A strict-correlation bound on the ground state of five electrons hopping on 5 sites of a triangular lattice

A finite lattice model has five spin-½ electrons, at most two per site. Along two unit vectors at 60°, the sites are A (1,0), B (2,0), C (1,1), D (0,2), E (1,2):

  A B
   C
  D E

The gate-screened pair energy 100(1/r − 1/√(r² + 16)) is rounded to w = 76, 35, 28 at squared distances r² = 1, 3, 4. A pair on one site has w = 110. A uniform field, adding 4 per unit of the first coordinate, gives the rounded site energies v = A 4, B 8, C 4, D 0, E 4. With n_i counting the particles on site i, the Hamiltonian is Ĥ = T + Σ v_i n_i + W, where W is the total repulsion and T hops with amplitude −t = −10 along the bonds AB, AC, BC, CD, CE, DE. E₀ is its lowest eigenvalue.

Bounds are rounded outwards (lower ones down, upper ones up). Gaps come from the printed numbers.

The pair energies are
    A   B   C   D   E
A 110  76  76  35  28
B     110  76  28  35
C         110  76  76
D             110  76
E                 110

Upper bounds. Without hopping, the best configuration (list of occupied sites) is ABDDE, with repulsion 76 + 35 + 35 + 28 + 28 + 28 + 35 + 110 + 76 + 76 = 527 and site energy 16, so E₀ ≤ 543. A trial vector from diagonalizing 100 states of least |S_z| gives E₀ ≤ 517.61, with ⟨n⟩ = A 1.02, B 0.96, C 0.08, D 1.54, E 1.39 (rounding makes them total 4.99). Gaps are relative to the 25.39 that hopping gains.

Lower bounds. For any potential u, Ĥ = (T + Σ (v_i + u_i) n_i) + (W − Σ u_i n_i). The first part describes free fermions, and is at least the sum of its lowest filled levels, which are rounded down here. The second is classical, and is at least its minimum over the 51 configurations.
1. Take u = 0. The filled levels sum to −2·21.85 − 2·6.10 + 12.05 = −43.85. The classical minimum is 527, at AABDE (tied with ABBDE, ABDDE and ABDEE). So E₀ ≥ 483.15 (gap 136%).
2. Take u = −v, which leaves bare hopping. The filled levels sum to −2·25.62 − 2·10.00 + 10.00 = −61.24. The classical minimum is 527 + 16 = 543, at ABDDE. So E₀ ≥ 481.76 (gap 141%).
3. Take the mean field of the trial occupations, Σ_{j≠i} w_ij ⟨n_j⟩ + 55⟨n_i⟩, rounded and shifted: u = (0, 0, 150, 31, 34). The filled levels sum to −2·5.50 + 2·16.18 + 22.50 = 43.86. The classical minimum is 705 − 365 = 340, at ACCDE (tied with BCCDE). So E₀ ≥ 383.86 (gap 527%).
4. Maximize over u, which is Kohn–Sham theory with the strictly correlated functional, and round: u = (4, 0, 60.5, 5.5, 5.5). The filled levels sum to −2·7.88 − 2·2.34 + 17.66 = −2.78. The classical minimum is 582 − 75.5 = 506.5, at ABCDE (tied with ABDDE and ABDEE). So E₀ ≥ 503.72 (gap 55%).

Before u is rounded, mixtures of the free ground states and of the classical minima share one density, A 1.00, B 1.00, C 0.14, D 1.52, E 1.34 (uncertified). The determinant of the filled levels is itself a trial state, with energy at most 525.7. The gap of 13.89 has two sources: the trial vector lies 5.97 above step 4's sum of levels and 7.92 above its classical minimum. Eight of the vector's likeliest configurations are
configuration | repulsion W | Σu | W − Σu above its minimum | probability
ABDDE | 527 | 20.5 | 0 | 0.428
ABDEE | 527 | 20.5 | 0 | 0.310
AADEE | 554 | 24.5 | 23 | 0.054
BBDDE | 554 | 16.5 | 31 | 0.053
AADDE | 568 | 24.5 | 37 | 0.048
ABCDE | 582 | 75.5 | 0 | 0.044
BBDEE | 568 | 16.5 | 45 | 0.025
AACDE | 616 | 79.5 | 30 | 0.0057

Changing the hopping, with u optimized anew and each gap relative to that hopping's gain:
t | E₀ ≥, with u = 0 | E₀ ≥, best u | E₀ ≤ | gap
2 | 530.3 | 537.64 | 541.40 | 235%
5 | 513.2 | 526.48 | 534.82 | 102%
10 | 483.1 | 503.72 | 517.61 | 55%
15 | 452.7 | 478.15 | 495.96 | 38%
50 | 238.7 | 275.13 | 305.98 | 13%
200 | −679.7 | −638.28 | −597.95 | 3.5%